The first gap of a non-separable three-dimensional optical lattice, without searching the zone

An atom in the infinite continuum has H = −(∂x² + ∂y² + ∂z²) + V, of period 2π in each coordinate, with

V = −1.5 C₁ − 0.8 C₂ − C₃ − 0.3 C₄ − 0.6 C₅ + 0.3 C₆ + 0.3 C₇
C₁ = cos x
C₂ = cos y
C₃ = cos z
C₄ = cos 2x
C₅ = cos 2y
C₆ = cos y cos z
C₇ = cos 2x cos y

All quantities are dimensionless, and Eₙ(k) is the nth Bloch level. Bound Δ = min E₂(k) − max E₁(k).

Bounds are rounded outwards (lower ones down, upper ones up). Percentages and bounds on Δ come from the printed numbers.

First compare with separable potentials. For factors in [−1, 1], a product falls short of 1 by at most the sum of their shortfalls, and is at most the mean of their squares. Both bounds are exact at the origin:

−1 + cos y + cos z ≤ C₆ ≤ 1/2 + (1/4) cos 2y + (1/4) cos 2z
−1 + cos 2x + cos y ≤ C₇ ≤ 1/2 + (1/4) cos 4x + (1/4) cos 2y
V ≥ V₋ = −0.6 − 1.5 cos x − 0.2 cos y − 0.6 cos 2y − 0.7 cos z
V ≤ V₊ = 0.3 − 1.5 cos x − 0.3 cos 2x + 0.075 cos 4x − 0.8 cos y − 0.45 cos 2y − cos z + 0.075 cos 2z

Their bands are sums of one-dimensional bands, whose edges are periodic or antiperiodic levels. Leaving out the constants:

axis | V₋: band 1 starts above | V₋: band 2 starts above | V₊: band 1 ends below
x | −0.709 | 0.629 | −0.786
y | −0.075 | 0.315 | −0.318
z | −0.208 | 0.527 | −0.333

So E₁ ≤ 0.3 − 0.786 − 0.318 − 0.333 = −1.137 and, exciting along y, E₂ ≥ −0.6 − 0.709 + 0.315 − 0.208 = −1.202. These bounds overlap, so they don't decide whether there is a gap.

Next put walls at x, y, z = ±π. Every Bloch state is allowed by free (Neumann) walls, and every state within hard (Dirichlet) walls obeys any Bloch condition. So at all k, E₂ is at least the second free level N₂, and E₁ at most the first hard level D₁. The box's states separate by parity. Term by term V ≥ −(1.5×1 + 0.8×1 + 1×1 + 0.3×1 + 0.6×1 + 0.3×1 + 0.3×1) = −4.8, and subdividing the cell proves V ≥ v = −3.61.

The factor cosⁿ(x/2) vanishes on the walls, and has ⟨−∂x²⟩ = n²/(8n − 4) and ⟨cos hx⟩ = n!²/[(n − h)!(n + h)!]. The product with n = 3, 3 and 2 has kinetic energy 9/20 + 9/20 + 1/3, and ⟨C₁⟩ = 3/4, ⟨C₂⟩ = 3/4, ⟨C₃⟩ = 2/3, ⟨C₄⟩ = 3/10, ⟨C₅⟩ = 3/10, ⟨C₆⟩ = 1/2 and ⟨C₇⟩ = 9/40. So D₁ ≤ −1.210, which with the bound from V₋ gives Δ ≥ 0.008.

N₂ is the least of the second all-even free level and the other parities' lowest ones.

In large bases of sines and cosines, Ritz's method and a Schur complement, with V ≥ −3.61 on the omitted functions, give:

walls | first function | its energy | lowest level | second level
free | 1 | 0 | [−1.404, −1.403] | [−0.350, −0.349]
free | sin(z/2) | 0.75 | [−0.578, −0.577] | –
free | sin(y/2) | 0.65 | [−0.69002, −0.69001] | –
free | sin(x/2) | 1 | [0.005, 0.006] | –
free | sin(y/2) sin(z/2) | 1.475 | [0.392, 0.393] | –
free | sin(x/2) sin(z/2) | 1.75 | [0.818, 0.819] | –
free | sin(x/2) sin(y/2) | 1.65 | [0.920, 0.921] | –
free | sin(x/2) sin(y/2) sin(z/2) | 2.475 | [1.987, 1.988] | –
hard | cos(x/2) cos(y/2) cos(z/2) | −0.825 | [−1.28895, −1.28894] | –

So N₂ ≥ −0.69002, from the sin(y/2) level, D₁ ≤ −1.28894, and Δ ≥ 0.59892. Conversely, E₂ ≤ −0.69001 at k = (0, 1/2, 0) and E₁ ≥ −1.28895 at (1/2, 1/2, 1/2), so Δ ≤ 0.59894. Reflected in the walls, a box's states are Bloch states, and here the walls lose nothing within the precision. Smaller bases, with at least one function for each level, fall short of that upper bound on Δ as follows.

kinetic energy up to | free functions | N₂ ≥ | D₁ ≤ | Δ ≥ | relative shortfall | time
1 | 11 | −2.88 | −0.82 | −2.06 | 444% | 0.1 s
2.5 | 35 | −1.26 | −0.82 | −0.44 | 173% | 0.3 s
5 | 78 | −0.78 | −1.25 | 0.47 | 22% | 0.1 s
10 | 184 | −0.6914 | −1.2881 | 0.5967 | 0.37% | 0.2 s
20 | 471 | −0.69002 | −1.28892 | 0.59890 | 0.0067% | 0.2 s

Moving one pair of walls to 0 and 2π gives N₂ ≥ −1.393 and D₁ ≤ 0.09 for x; N₂ ≥ −1.348 and D₁ ≤ −0.658 for y; N₂ ≥ −1.36 and D₁ ≤ −0.534 for z. Each of these fails to separate the bands.